A moment bootstrap for the ionic Hubbard model on the simple cubic lattice at n = 1/2

Spin-½ electrons move on an infinite three-dimensional lattice with sites A and B in each cell. Each cell's bonds, with the far end's cell offset in brackets, are A–B, B–A(1,0,0), B–A(0,1,0), B–A(0,0,1), B–A(0,1,1), A–B(1,−1,−1). Each site has six bonds.

  H = −Σ_bonds t T_ij + Σ_sites [U d_i + ε n_i],

with T_ij = Σ_σ (c†_iσ c_jσ + h.c.), n_i = n_i↑ + n_i↓ and d_i = n_i↑ n_i↓. Here t = 1 and U = 16; ε = −1 on A; ε = 1 on B. There are n = 1/2 electrons per site, or 1 per cell, and e is the ground-state energy per site. Which families of operators raise the lower bound on e most?

Bounds on e are rounded outwards (lower ones down, upper ones up). Gaps and percentages come from the rounded bounds.

For any operators O_a, the matrix ⟨O_a† O_b⟩ is positive semidefinite. The expectation values (moments) of a ground state averaged over the symmetries of H obey this. So the least energy of all symmetric moments that do, and that have the given density, is a lower bound, which a sum of squares certifies. Sites are named by position, so B100 is site B of cell (1,0,0). The equations of motion
  [c↑(A111), H] = −[c↑(B011) + c↑(B100) + c↑(B101) + c↑(B110) + c↑(A111) + c↑(B111) + c↑(B200)] + 16 n↓(A111) c↑(A111),
  [c↑(B100), H] = −[c↑(A011) + c↑(A100) + c↑(A101) + c↑(A110) + c↑(A111) + c↑(A200)] + c↑(B100) + 16 n↓(B100) c↑(B100)
suggest which O to try.

Positive density matrices on single bonds, kept throughout, give e ≥ −3.0414. At that optimum the amplitudes g = ⟨c†_i↑ c_j↑⟩ around site A have Σg² = 6 × 0.2466² ≈ 0.365, above Pauli's limit ⟨n↑⟩(1 − ⟨n↑⟩) = 0.291 × 0.709 ≈ 0.206. Operators are taken from windows: those of radius 0 to 2, counted in bonds, around the sites A000 B000 hold 2, 12 and 38 sites. Taking as O every c_i and c†_i in the largest window gives −1.7963. That optimum has Σg² = 6 × 0.139² ≈ 0.116. The site is empty, spin up, spin down or doubly occupied with probabilities 0.371, 0.3145, 0.3145 and 0, for which Cauchy–Schwarz allows 0.3145(√0.371 + √0)² ≈ 0.117. Adding b_iσ = (2n_i,−σ − 1)c_iσ gives −1.5544. With windows of radius 0, 1 and 2 this bound is −3.0414, −1.6412 and −1.5544.

Upper bounds come from trial states. Uncorrelated sites, filled at random so as to minimize just the on-site terms, have energy −0.5. A Hartree–Fock state (local spins up to 0.40, a net spin of 0.02 per site) gives e ≤ −1.1846. Separate rods holding 2/3 of the bonds, in matrix-product states of bond dimension 50, give e ≤ −1.0798. A gap is the distance from a lower bound to −1.1846, relative to the energy −0.5 + 1.1846 = 0.6846 gained over the uncorrelated sites.

Each round now tries every remaining family and keeps the best. One-site operators fill the window of radius 2, and the others that of radius 1, which has 15 bonds. Here a pair i, j is a bond; l is two bonds from i; ñ_i = n_i − 1; S is the spin. Adjoints and all spin components are included. The 4-site ρ is the density matrix of the sites A011 B011 B100 A111. A ground state also has ⟨[H, O]⟩ = 0, which is tried for number-conserving O of low degree whose equation needs no new moments. Trials above a size limit were skipped. Each entry is the rise of the rounded lower bound, in percent of the distance 0.3698 from −1.5544 to the upper bound, and 0 stands for anything under 0.05.
family | new moments at first | round 1 | round 2 | round 3 | round 4
{n_i, n_i², S_i, c†_i c_j} | 203 | 0 | 0 | 0 | 0.3
{c_i c_i, c_i c_j} | 68 | 0 | 0 | 0 | 0
ñ_i c_j | 141 | 8.7 | 1.3 | 1.1 | kept
S_i c_j | 168 | 17.2 | kept | kept | kept
c†_i c_j c_j | 141 | 0.3 | 0.6 | 0.4 | 0.2
S_i S_j | 31 | 0 | 0 | 0 | 0
ñ_i c_l | 334 | 0.1 | 0.2 | 0.3 | not tried
S_i c_l | 452 | 0.6 | 2.2 | kept | kept
4-site ρ | 288 | 0.3 | 0 | 0.1 | 0.2
⟨[H, O]⟩ = 0 | 0 | 1.1 | 0 | 0 | 0.1
Once S_i c_j is in, the gain from S_i c_l grows from 0.6% to 2.2%. Most of what ñ_i c_j offered in round 1 is also supplied by S_i c_j. Most of what ⟨[H, O]⟩ = 0 offered in round 1 is also supplied by S_i c_j.

In the ladder each row adds to those above it. The last columns are some uncertified means at one optimum. Sums and limits use their unrounded values.
added | moments | largest matrix | seconds for this solve alone | lower bound | gap | d_i on A | d_i on B | n_i on B | T_ij | S_i·S_j | Σg² | its Cauchy–Schwarz limit
bonds only | 14 | 4 | <0.1 | −3.0414 | 271% | 0.000 | 0.000 | 0.418 | 0.986 | 0.000 | 0.365 | 0.122
c_i | 34 | 38 | <0.1 | −1.7963 | 89% | 0.000 | 0.000 | 0.371 | 0.556 | −0.036 | 0.116 | 0.117
b_i | 82 | 76 | 0.2 | −1.5544 | 54% | 0.003 | 0.001 | 0.399 | 0.494 | −0.181 | 0.091 | 0.140
S_i c_j | 250 | 106 | 0.7 | −1.4908 | 45% | 0.006 | 0.004 | 0.360 | 0.477 | −0.034 | 0.085 | 0.147
S_i c_l | 839 | 166 | 5 | −1.4828 | 44% | 0.006 | 0.004 | 0.362 | 0.474 | −0.029 | 0.084 | 0.147
ñ_i c_j | 1124 | 196 | 9 | −1.4789 | 43% | 0.006 | 0.004 | 0.361 | 0.473 | −0.028 | 0.084 | 0.147
{n_i, n_i², S_i, c†_i c_j} | 1284 | 196 | 13 | −1.4779 | 43% | 0.006 | 0.004 | 0.361 | 0.473 | −0.027 | 0.084 | 0.147

From the bound −1.4779 after round 4, leaving out c_i costs 0.2095; b_i costs 0.1339; S_i c_j costs 0.0387; S_i c_l costs 0.0080; ñ_i c_j costs 0.0048; {n_i, n_i², S_i, c†_i c_j} costs 0.0010.

The gap 0.2933 of the best bound splits among the terms of H by the difference of their uncertified means:
term | coefficient per site | mean in the bound | in the best trial state | part of the gap
d_i on A | 8 | 0.0063 | 0.0033 | −0.024
n_i on A | −0.5 | 0.6389 | 0.8034 | −0.082
d_i on B | 8 | 0.0038 | 0.0085 | 0.038
n_i on B | 0.5 | 0.3611 | 0.1966 | −0.082
T_ij | −3 | 0.4731 | 0.3254 | 0.443

Result: −1.4779 ≤ e ≤ −1.1846, a gap of 43%.